Temple's bound as a function of the coupling for a linear rotor in an axial field

(a) A linear rotor has H = L² + V with V = gP and P = −cos θ − cos³θ, in units of its rotational constant. E₀ is its lowest energy with L_z = 2. Enclose E₀ by explicit functions of a small g ≥ 0.
(b) As in (a), with P = −cos θ − 2 cos³θ.
(c) As in (a), with P = −cos θ − 4 cos³θ.

Bounds are rounded outwards (lower ones down, upper ones up). Percentage gaps come from the rounded numbers as printed.

(a) Writing ψ = f(θ) sin²θ e^(2iϕ) turns H into −∇² + V on f, where ∇²f = f″ + 5f′ cot θ, with weight sin⁵θ, and V gains the constant 6. Put c = cos θ ∈ [−1, 1].

At g = 0, φ = 1 has energy 6 and the next level is 12. As
  P + 2 = −c³ − c + 2 = (1 − c)[(c + 1/2)² + 7/4] ≥ 0
the next level stays at or above 12 − 2g. Averaging over the normalized measure, ⟨cⁿ⁺²⟩/⟨cⁿ⟩ = (n + 1)/(n + 7) and odd moments vanish, so ⟨c²⟩ = 1/7, ⟨c⁴⟩ = 1/21, ⟨c⁶⟩ = 5/231, ⟨c⁸⟩ = 5/429, ⟨c¹⁰⟩ = 1/143 and ⟨c¹²⟩ = 1/221. Then
  ⟨P⟩ = ⟨−c³ − c⟩ = 0
  ⟨P²⟩ = ⟨c⁶ + 2c⁴ + c²⟩ = 5/231 + 2/21 + 1/7 = 20/77
so for g < 3, Temple's inequality puts E₀ between η = 6 and η − (20/77)g²/(6 − 2g).

The state f = (1 + gh)φ with h = c³/24 + 5c/24 has ⟨h⟩ = 0 and cancels the first order, leaving (H − η)f = g²Rφ with R = Ph = −c⁶/24 − c⁴/4 − 5c²/24. Here
  ⟨h²⟩ = ⟨c⁶/576 + 5c⁴/288 + 25c²/576⟩ = 5/133056 + 5/6048 + 25/4032 = 235/33264
  ⟨R⟩ = ⟨−c⁶/24 − c⁴/4 − 5c²/24⟩ = −5/5544 − 1/84 − 5/168 = −59/1386
  ⟨hR⟩ = ⟨−c⁹/576 − 11c⁷/576 − 35c⁵/576 − 25c³/576⟩ = 0
  ⟨R²⟩ = ⟨c¹²/576 + c¹⁰/48 + 23c⁸/288 + 5c⁶/48 + 25c⁴/576⟩ = 1/127296 + 1/6864 + 115/123552 + 25/11088 + 25/12096 = 9935/1837836
So the squared norm is N = 1 + 235g²/33264, and the form of H − η is q = −59g²/1386. With Δ = 6 − 2g, Temple's inequality reads (Δq − g⁴⟨R²⟩)/(ΔN − q) ≤ E₀ − η ≤ q/N while ΔN > q, that is
  (−59g²/231 + 59g³/693 − 9935g⁴/1837836)/(6 − 2g + 157g²/1848 − 235g³/16632) ≤ E₀ − η ≤ (−59g²/1386)/(1 + 235g²/33264)
Both sides start with the second-order term −59g²/1386.

At three couplings, the last bounds on E₀ and their gap as a share of the second-order term are
g | lower | upper | numerical (uncertified) | size of that term | gap
1/3 | 5.9952655 | 5.9952739 | 5.9952708 | 0.00473 | 0.18%
2/3 | 5.980988 | 5.981140 | 5.981090 | 0.0189 | 0.80%
3/2 | 5.8998 | 5.9058 | 5.9045 | 0.0958 | 6.3%

(b) At g = 0, φ = 1 has energy 6 and the next level is 12. As
  P + 3 = −2c³ − c + 3 = (1 − c)[2(c + 1/2)² + 5/2] ≥ 0
the next level stays at or above 12 − 3g. Averaging over the normalized measure, ⟨cⁿ⁺²⟩/⟨cⁿ⟩ = (n + 1)/(n + 7) and odd moments vanish, so ⟨c²⟩ = 1/7, ⟨c⁴⟩ = 1/21, ⟨c⁶⟩ = 5/231, ⟨c⁸⟩ = 5/429, ⟨c¹⁰⟩ = 1/143 and ⟨c¹²⟩ = 1/221. Then
  ⟨P⟩ = ⟨−2c³ − c⟩ = 0
  ⟨P²⟩ = ⟨4c⁶ + 4c⁴ + c²⟩ = 20/231 + 4/21 + 1/7 = 97/231
so for g < 2, Temple's inequality puts E₀ between η = 6 and η − (97/231)g²/(6 − 3g).

The state f = (1 + gh)φ with h = c³/12 + c/4 has ⟨h⟩ = 0 and cancels the first order, leaving (H − η)f = g²Rφ with R = Ph = −c⁶/6 − 7c⁴/12 − c²/4. Here
  ⟨h²⟩ = ⟨c⁶/144 + c⁴/24 + c²/16⟩ = 5/33264 + 1/504 + 1/112 = 23/2079
  ⟨R⟩ = ⟨−c⁶/6 − 7c⁴/12 − c²/4⟩ = −5/1386 − 1/36 − 1/28 = −31/462
  ⟨hR⟩ = ⟨−c⁹/72 − 13c⁷/144 − c⁵/6 − c³/16⟩ = 0
  ⟨R²⟩ = ⟨c¹²/36 + 7c¹⁰/36 + 61c⁸/144 + 7c⁶/24 + c⁴/16⟩ = 1/7956 + 7/5148 + 305/61776 + 5/792 + 1/336 = 7219/459459
So the squared norm is N = 1 + 23g²/2079, and the form of H − η is q = −31g²/462. With Δ = 6 − 3g, Temple's inequality reads (Δq − g⁴⟨R²⟩)/(ΔN − q) ≤ E₀ − η ≤ q/N while ΔN > q, that is
  (−31g²/77 + 31g³/154 − 7219g⁴/459459)/(6 − 3g + 185g²/1386 − 23g³/693) ≤ E₀ − η ≤ (−31g²/462)/(1 + 23g²/2079)
Both sides start with the second-order term −31g²/462.

At three couplings, the last bounds on E₀ and their gap as a share of the second-order term are
g | lower | upper | numerical (uncertified) | size of that term | gap
1/5 | 5.9973138 | 5.9973173 | 5.9973160 | 0.00268 | 0.13%
1/2 | 5.983116 | 5.983272 | 5.983223 | 0.0168 | 0.93%
1 | 5.9300 | 5.9337 | 5.9329 | 0.0671 | 5.5%

(c) At g = 0, φ = 1 has energy 6 and the next level is 12. As
  P + 5 = −4c³ − c + 5 = (1 − c)[4(c + 1/2)² + 4] ≥ 0
the next level stays at or above 12 − 5g. Averaging over the normalized measure, ⟨cⁿ⁺²⟩/⟨cⁿ⟩ = (n + 1)/(n + 7) and odd moments vanish, so ⟨c²⟩ = 1/7, ⟨c⁴⟩ = 1/21, ⟨c⁶⟩ = 5/231, ⟨c⁸⟩ = 5/429, ⟨c¹⁰⟩ = 1/143 and ⟨c¹²⟩ = 1/221. Then
  ⟨P⟩ = ⟨−4c³ − c⟩ = 0
  ⟨P²⟩ = ⟨16c⁶ + 8c⁴ + c²⟩ = 80/231 + 8/21 + 1/7 = 67/77
so for g < 6/5, Temple's inequality puts E₀ between η = 6 and η − (67/77)g²/(6 − 5g).

The state f = (1 + gh)φ with h = c³/6 + c/3 has ⟨h⟩ = 0 and cancels the first order, leaving (H − η)f = g²Rφ with R = Ph = −2c⁶/3 − 3c⁴/2 − c²/3. Here
  ⟨h²⟩ = ⟨c⁶/36 + c⁴/9 + c²/9⟩ = 5/8316 + 1/189 + 1/63 = 181/8316
  ⟨R⟩ = ⟨−2c⁶/3 − 3c⁴/2 − c²/3⟩ = −10/693 − 1/14 − 1/21 = −185/1386
  ⟨hR⟩ = ⟨−c⁹/9 − 17c⁷/36 − 5c⁵/9 − c³/9⟩ = 0
  ⟨R²⟩ = ⟨4c¹²/9 + 2c¹⁰ + 97c⁸/36 + c⁶ + c⁴/9⟩ = 4/1989 + 2/143 + 485/15444 + 5/231 + 1/189 = 19517/262548
So the squared norm is N = 1 + 181g²/8316, and the form of H − η is q = −185g²/1386. With Δ = 6 − 5g, Temple's inequality reads (Δq − g⁴⟨R²⟩)/(ΔN − q) ≤ E₀ − η ≤ q/N while ΔN > q, that is
  (−185g²/231 + 925g³/1386 − 19517g⁴/262548)/(6 − 5g + 61g²/231 − 905g³/8316) ≤ E₀ − η ≤ (−185g²/1386)/(1 + 181g²/8316)
Both sides start with the second-order term −185g²/1386.

At three couplings, the last bounds on E₀ and their gap as a share of the second-order term are
g | lower | upper | numerical (uncertified) | size of that term | gap
1/9 | 5.9983509 | 5.9983526 | 5.9983520 | 0.00165 | 0.10%
1/3 | 5.985044 | 5.985205 | 5.985158 | 0.0148 | 1.1%
1/2 | 5.96581 | 5.96682 | 5.96658 | 0.0334 | 3.0%